Stretching zero-point energy of difluoroamine

Consider the 3 bonds of difluoroamine (SMILES FNF), leaving out all other motion: 1 and 2 are N–F (1.400 Å, a = 2.03 Å⁻¹); 3 is N–H (1.026 Å, a = 2.22 Å⁻¹). With Δrᵢ a bond's extension and aᵢ its Morse parameter, let xᵢ = aᵢΔrᵢ ∈ ℝ, pᵢ = −i∂/∂xᵢ and yᵢ = 1 − exp(−xᵢ). Wilson's kinetic matrix and B3LYP/def2-TZVPP force constants, rounded and without couplings under 0.4%, give symmetric matrices g and f. In cm⁻¹, H = p·gp + y·fy, with

p·gp = 8.62(p₁² + p₂²) + 88.4p₃² − 2.3p₁p₂ − 1.9(p₁p₃ + p₂p₃),
y·fy = 28300(y₁² + y₂²) + 32100y₃² + 11000y₁y₂.

Bound its lowest eigenvalue E. All claims are about this model, not about experiment.

Bounds, including any figure marked "at least", are rounded outwards (lower ones down, upper ones up); within lower bounds, ε and d·η/2 are rounded up, and the bonds' energies down, while the full N is shrunk slightly. The percentages below come from the printed numbers.

Uncoupled, each bond would be a Morse oscillator with energy √(gᵢᵢfᵢᵢ) − gᵢᵢ/4, in all 2·491.754 + 1662.430 = 2645.938. Since |2gᵢⱼpᵢpⱼ| ≤ ε(gᵢᵢpᵢ² + gⱼⱼpⱼ²) for ε = |gᵢⱼ|/√(gᵢᵢgⱼⱼ), and likewise for f, paying for the cross terms leaves the shares (0.831, 0.831, 0.93) of the gᵢᵢ and (0.805, 0.805, 1) of the fᵢᵢ. So E ≥ 2·402.17 + 1603.94 = 2408.28, and with one quantum in bond 1 the next level is at least 3201.89.

Completing a square with any vector field F(x) gives p·gp ≥ div F − F·g⁻¹F. Take F = N(y − η) for a matrix N with diagonal d, so that div F = Σdᵢ(1 − yᵢ), and put η = f⁻¹d/2. What remains is a quadratic form, and

E ≥ tr N − d·η/2 whenever f − Nᵀg⁻¹N ⪰ 0.

For N = diag(471.9, 471.9, 1664.8) that matrix has the pivots 1960, 13.6, 4.11, and E ≥ 2608.6 − 24.88. The choice N = √(gf) makes the matrix vanish. Its trace is half the sum of the harmonic frequencies 943.9, 1003.5, 3369.5, which before their rounding is at least 2658.450. It has d = (487.02, 487.02, 1684.41) and η = (0.00720, 0.00720, 0.0262), whose unrounded values give d·η/2 ≤ 25.606. A rounded version that passes the test exactly is N = [487.02, 15.05, −13.95; 15.05, 487.02, −13.95; −14.69, −14.69, 1684.39], which gives 2632.824.

From above, take the product of exp(−bᵢ(1 − mᵢ)xᵢ + bᵢyᵢ), with b = (57.3, 57.3, 19.06) and means ⟨y⟩ = m = (0.00731, 0.00731, 0.0262). Its energy is 1310.70 (kinetic) + 1310.30 (variances) + 25.65 (m·fm). Ritz's method multiplies it by polynomials in y. Each distance below is to the best opposite bound, 2632.8922 or 2632.8941, relative to the anharmonic correction 25.606.

method | bound | distance | time
N diagonal | ≥ 2583.72 | 192% | 20 ms
N full (9 entries) | ≥ 2632.844 | 0.20% | 3 ms
degree 0 (1 function) | ≤ 2646.7 | 54% | 20 ms
degree 2 (10 functions) | ≤ 2633.18 | 1.1% | 20 ms
degree 4 (35 functions) | ≤ 2632.9016 | 0.037% | 20 ms
degree 6 (84 functions) | ≤ 2632.8941 | 0.0074% | 20 ms

Temple's inequality, with the variance 1.078 at degree 6 and the next level's bound 3201.89, gives E ≥ 2632.8922. That beats the full N. So 2632.8922 ≤ E ≤ 2632.8941 for difluoroamine, and the uncoupled value is too high by at least 13.

Forcing some entries of N to zero, and maximizing its trace again, shows what the 2 kinds of pair with the largest |NᵢⱼNⱼᵢ| are worth; the loss is the fall in the lower bound. Couplings are relative to the geometric mean of the diagonal, and the correlation of the y's is the Ritz state's.

pairs | bonds | in g | in f | correlation | loss
(1,2) | N–F, N–F | −0.133 | 0.194 | −0.164 | 30
(1,3) (2,3) | N–F, N–H | −0.034 | 0 | −0.014 | 48

For other masses, recalculate the full N, and the Ritz value at degree 6 with b and m adapted to the new g. A deuteron on bond 3 makes g₃₃ = 47.21 and 2189.263 ≤ E ≤ 2189.315.

Gaps and ratios use the printed bounds unless stated. Intermediate decimals and uncertified values are each rounded from full precision. The final lower bound is from Temple's inequality. The rounded N that is printed proves less.